Ising model on the Shastry–Sutherland lattice, with J₁, J₂, J₃, J₅, J₆ and J₈

The infinite Shastry–Sutherland lattice has sites (1,−2), (−2,−1), (2,1), (−1,2), repeated with periods (6,0) and (0,6), with metric R² = x² + y². Each site has a spin σ = ±1, and H = Σ J σᵢσⱼ, counting each pair once, with couplings labelled by symmetry class.

class | R² | example | pairs per site
1 | 8 | (4,−1) to (2,1) | 1/2
2 | 10 | (2,1) to (−1,2) | 2
3 | 20 | (−2,−1) to (2,1) | 1
5 | 34 | (1,−2) to (−4,1) | 2
6 | 36 | (−4,1) to (2,1) | 2
8 | 68 | (4,−1) to (−4,1) | 1

Bound the ground-state energy per site, E₀, for (J₁, J₂, J₃, J₅, J₆, J₈) = (−10, −7, 2, 3, 4, −4), (12, 4, 12, 12, 13, −6), (8, 3, 3, 1, 1, −1) and (3, −2, 1, 1, 1, −1).

With spatial averages C = ⟨σᵢσⱼ⟩, the energy per site is E = (1/2)J₁C₁ + 2J₂C₂ + J₃C₃ + 2J₅C₅ + 2J₆C₆ + J₈C₈. An inequality that holds in every state of a small cluster can be averaged over all the cluster's symmetry images. That makes it a linear constraint on these moments in any configuration, periodic or not. Below, a, b, c, … are the values on a cluster's sites, in order, and brackets give the classes of their pairs. Each step adds a constraint that the last optimum violates, and minimizes E again. The steps were picked from a wider search, with the final certificate known.

For (−10, −7, 2, 3, 4, −4), E = −5C₁ − 14C₂ + 2C₃ + 6C₅ + 8C₆ − 4C₈. Term by term, E ≥ −39 at the moments (C₁, C₂, C₃, C₅, C₆, C₈) = (1, 1, −1, −1, −1, 1).
On the triangle a (1,−2), b (2,1), c (1,4) [ab, bc in class 2; ac in 6], ⟨(a−b+c)²⟩ = 3 − 4C₂ + 2C₆ ≥ 1, as the sum is odd, so L₁ = 1 − 2C₂ + C₆ ≥ 0. It was −2 at the last optimum; now linear programming gives E ≥ −25 at (1, 0, −1, −1, −1, 1).
On the triangle a (4,−1), b (2,1), c (−1,2) [ab in 1; bc in 2; ac in 5], (a−b+c)² ≥ 1 gives L₂ = 1 − C₁ − C₂ + C₅ ≥ 0. It was −1; now E ≥ −20 at (0, 0, −1, −1, −1, 1).
On (4,−1), (−4,1), (2,1) [ac in 1; bc in 6; ab in 8], (b+c−a)² ≥ 1 gives L₃ = 1 − C₁ + C₆ − C₈ ≥ 0. It was −1; now E ≥ −53/3 at (−1/3, 1/3, −1, −1, −1/3, 1).
On (−1,−4), (2,1), (1,4) [bc in 2; ab in 5; ac in 8], (a+b−c)² ≥ 1 gives L₄ = 1 − C₂ + C₅ − C₈ ≥ 0. It was −4/3; now E ≥ −16 at (0, 0, −1, −1, −1, 0).
On (1,−2), (−4,1), (1,4) [ab, bc in 5; ac in 6], (a+b+c)² ≥ 1 gives L₅ = 1 + 2C₅ + C₆ ≥ 0. It was −2; now E ≥ −43/3 at (1/3, 1/3, −1, −1/3, −1/3, 1/3).
On (1,−2), (2,1), (−1,2) [ab, bc in 2; ac in 3], (a−b+c)² ≥ 1 gives L₆ = 1 − 2C₂ + C₃ ≥ 0. It was −2/3; now E ≥ −13 at (1/3, 1/3, −1/3, −1/3, −1/3, 1/3).
The certificate is E + 13 = (7/2)L₁ + 2L₂ + 3L₃ + L₄ + (3/2)L₅ + 2L₆, in which no term is negative. From above, a search of periodic cells suggests σ = +1 only where x − y ≡ 0, 4, 5 mod 9 (12-site cell). Per cell 2 of 6, 8 of 24, 8 of 12, 16 of 24, 16 of 24 and 4 of 12 pairs are antiparallel, which matches the optimum, so E₀ = −13.
Relative to the ordering energy (a uniformly random configuration’s energy minus this one’s), 13, the gap went 200%, 92%, 54%, 36%, 23%, 10%, 0, and dropping one constraint reopens it to 54% (L₁), 15% (L₂), 46% (L₃), 7.7% (L₄), 23% (L₅) or 10% (L₆). For general couplings the multipliers are (J₁ − 8J₂ − 8J₃ − 4J₅ + 8J₆ + 2J₈)/12 on L₁, (J₅ + J₈ − J₁ − J₂ − J₃ − 2J₆)/3 on L₂, (2J₂ + 2J₃ + 4J₆ − J₁ − 2J₅ − 2J₈)/6 on L₃, (J₁ − 2J₂ − 2J₃ + 2J₅ − 4J₆ − 4J₈)/6 on L₄, (J₁ + 4J₂ + 4J₃ + 8J₅ + 8J₆ + 2J₈)/12 on L₅ and J₃ on L₆. Varying J₈ alone, the proof holds for −10 ≤ J₈ ≤ −5/2. Above −5/2 the structure is beaten by σ = −1 only where x + y ≡ 1 mod 4 (8-site cell), with moments (1, 0, −1, 0, −1, −1).

For (12, 4, 12, 12, 13, −6), E = 6C₁ + 8C₂ + 12C₃ + 24C₅ + 26C₆ − 6C₈. With L₁ to L₆, E ≥ −58 at (−1, −1, −1, 0, −1, 1).
On (1,−2), (−1,2), (1,4) [bc in 1; ab in 3; ac in 6], (a+b+c)² ≥ 1 gives L₇ = 1 + C₁ + C₃ + C₆ ≥ 0. It was −2; now E ≥ −38 at (0, −1, −1, −1/2, 0, 1).
On the sites of L₆, (a+b+c)² ≥ 1 gives L₈ = 1 + 2C₂ + C₃ ≥ 0. It was −2; now E ≥ −34 at (−1, −1, 1, 0, −1, 1).
On (2,1), (−1,2), (1,4) [bc in 1; ab, ac in 2], (a+b+c)² ≥ 1 gives L₉ = 1 + C₁ + 2C₂ ≥ 0. It was −2; now E ≥ −94/3 at (−1/3, −1/3, −1/3, −1/3, −1/3, 1).
On a (1,−2), b (−2,−1), c (−4,1), d (2,1), e (1,4) [bc in 1; ab, ad, de in 2; bd in 3; ac, be, ce in 5; ae, cd in 6], ⟨(a+b+c+d+e)²⟩ = 5 + 2C₁ + 6C₂ + 2C₃ + 6C₅ + 4C₆ ≥ 1, so L₁₀ = 2 + C₁ + 3C₂ + C₃ + 3C₅ + 2C₆ ≥ 0. It was −4/3; now E ≥ −250/9 at (1/9, 1/9, −7/9, −1/3, −1/3, 5/9).
The certificate is E + 250/9 = (46/9)L₃ + (8/9)L₄ + (56/9)L₅ + (8/9)L₆ + (68/9)L₇ + (32/9)L₁₀. Take σ = −1 only at (−2,−7), (10,−7), (8,−5), (−7,−4), (1,−2), (4,−1), (−4,1), (2,1), (−7,2), (5,2), (−5,4), (10,5), (2,7), (−1,8), (1,10), (7,10), with periods (18,0), (0,18) (36-site cell). Per cell 8 of 18, 32 of 72, 32 of 36, 48 of 72, 48 of 72 and 8 of 36 pairs are antiparallel, which matches the optimum, so E₀ = −250/9.
Relative to the ordering energy, 250/9, the gap went 109%, 37%, 22%, 13%, 0, and dropping one constraint reopens it to 37% (L₃), 1.8% (L₄), 6.9% (L₅), 0.80% (L₆), 22% (L₇) or 13% (L₁₀). For general couplings the multipliers are (J₂ + J₃ + 6J₆ − 2J₁ − 3J₅ − 2J₈)/9 on L₃, (2J₁ − J₂ − J₃ + 3J₅ − 6J₆ − 7J₈)/9 on L₄, (J₁ − 14J₂ − 14J₃ + 6J₅ + 24J₆ + 10J₈)/18 on L₅, (16J₃ + 6J₅ + 4J₈ − 5J₁ − 2J₂ − 12J₆)/18 on L₆, (7J₁ − 8J₂ − 8J₃ − 12J₅ + 24J₆ − 2J₈)/18 on L₇ and (5J₂ + 5J₃ + 3J₅ − J₁ − 6J₆ − J₈)/9 on L₁₀. Varying J₈ alone, the proof holds for −10 ≤ J₈ ≤ −34/7. Below −10 the structure is beaten by σ = −1 only where 3x − y ≡ 1, 11 mod 12 (8-site cell), with moments (−1, 0, 1, 0, −1, 1). Above −34/7 it is beaten by σ = −1 only where x + y ≡ 1 mod 4 (8-site cell), with moments (1, 0, −1, 0, −1, −1).

For (8, 3, 3, 1, 1, −1), E = 4C₁ + 6C₂ + 3C₃ + 2C₅ + 2C₆ − C₈. With L₁ to L₁₀, E ≥ −20/3 at (−1, 0, −1, −2/3, 1, 1/3).
On the sites of L₃, (a−b+c)² ≥ 1 gives L₁₁ = 1 + C₁ − C₆ − C₈ ≥ 0. It was −4/3; now E ≥ −52/9 at (−1/3, −1/3, −1/3, 1/9, −1/3, 1).
On the sites of L₄, (b+c−a)² ≥ 1 gives L₁₂ = 1 + C₂ − C₅ − C₈ ≥ 0. It was −4/9; now E ≥ −40/7 at (−3/7, −2/7, −3/7, 0, −1/7, 5/7).
On a (1,−2), b (4,−1), c (2,1), d (−1,2), e (1,4) [bc, de in 1; ab, ac, cd, ce in 2; ad in 3; bd, be in 5; ae in 6], ⟨(a+b+c+d+e)²⟩ = 5 + 4C₁ + 8C₂ + 2C₃ + 4C₅ + 2C₆ ≥ 1, so L₁₃ = 2 + 2C₁ + 4C₂ + C₃ + 2C₅ + C₆ ≥ 0. It was −4/7; now E ≥ −36/7 at (−1/7, −1/7, −5/7, −1/7, −1/7, 1).
On a (1,−2), b (−2,−1), c (2,1), d (−1,2), e (1,4) [de in 1; ab, ac, bd, cd, ce in 2; ad, bc in 3; be in 5; ae in 6], ⟨(a+b+c+d+e)²⟩ = 5 + 2C₁ + 10C₂ + 4C₃ + 2C₅ + 2C₆ ≥ 1, so L₁₄ = 2 + C₁ + 5C₂ + 2C₃ + C₅ + C₆ ≥ 0. It was −4/7; now E ≥ −44/9 at (−1/3, −1/9, −1/3, −1/9, −1/3, 1).
The certificate is E + 44/9 = (11/9)L₇ + (1/9)L₁₀ + (2/3)L₁₁ + (1/3)L₁₂ + (7/9)L₁₃ + (4/9)L₁₄. Take σ = −1 only at (4,−7), (10,−7), (−4,−5), (2,−5), (−7,−4), (1,−2), (−2,−1), (10,−1), (2,1), (8,1), (5,2), (−5,4), (−2,5), (4,5), (−4,7), (8,7), (−1,8), (7,10), with periods (18,0), (0,18) (36-site cell). Per cell 12 of 18, 40 of 72, 24 of 36, 40 of 72, 48 of 72 and 0 of 36 pairs are antiparallel, which matches the optimum, so E₀ = −44/9.
Relative to the ordering energy, 44/9, the gap went 36%, 18%, 17%, 5.2%, 0, and dropping one constraint reopens it to 34% (L₇), 23% (L₁₁), 2.3% (L₁₂), 6.4% (L₁₃) or 5.2% (L₁₄). Dropping just L₁₀ costs nothing. As C₂ = −1/9 − (2/9)L₇ − (1/9)L₁₀ − (1/6)L₁₁ + (1/6)L₁₂ + (2/9)L₁₃ + (1/18)L₁₄, any configuration within ε of E₀ has −1/9 − ε ≤ C₂ ≤ −1/9 + (1/2)ε.

For (3, −2, 1, 1, 1, −1), E = (3/2)C₁ − 4C₂ + C₃ + 2C₅ + 2C₆ − C₈. With L₁ to L₁₄, E ≥ −9/2 at (−1, 1/2, 0, −1/2, 0, 0).
On (4,−1), (−1,2), (1,4) [bc in 1; ab, ac in 5], (a+b+c)² ≥ 1 gives L₁₅ = 1 + C₁ + 2C₅ ≥ 0. It was −1; now E ≥ −55/14 at (−5/7, 3/7, −1/7, −1/7, −1/7, 3/7).
On the sites of L₉, (b+c−a)² ≥ 1 gives L₁₆ = 1 + C₁ − 2C₂ ≥ 0. It was −4/7; now E ≥ −23/6 at (−1/3, 1/3, −1/3, −1/3, −1/3, 1/3).
On the sites of L₁₄, ⟨(a−b−c+d+e)²⟩ = 5 + 2C₁ − 10C₂ + 4C₃ − 2C₅ + 2C₆ ≥ 1, so L₁₇ = 2 + C₁ − 5C₂ + 2C₃ − C₅ + C₆ ≥ 0. It was −2/3; now E ≥ −15/4 at (−1/2, 1/4, 0, −1/4, −1/2, 1/2).
The certificate is E + 15/4 = (9/8)L₁ + L₄ + (3/4)L₇ + (9/16)L₁₅ + (1/16)L₁₆ + (1/8)L₁₇. Take σ = −1 only where 2x + 3y ≡ 1, 5, 7, 11, 14, 16, 20, 22 mod 24 (16-site cell). Per cell 6 of 8, 12 of 32, 8 of 16, 20 of 32, 24 of 32 and 4 of 16 pairs are antiparallel, which matches the optimum, so E₀ = −15/4.
Relative to the ordering energy, 15/4, the gap went 20%, 4.8%, 2.2%, 0, and dropping one constraint reopens it to 5.5% (L₁), 13% (L₄), 7.7% (L₇), 0.61% (L₁₆) or 2.2% (L₁₇). Dropping just L₁₅ costs nothing. The simpler choice of σ = −1 only where 3x − y ≡ 1, 11 mod 12 (8-site cell) has moments (−1, 0, 1, 0, −1, 1), so the certificate's nonzero term is L₁₇ = 2, and it lies (1/8)·2 = 1/4 above the lower bound.

The searches whose results were kept took 0.04 s, with candidate clusters and inequalities already listed.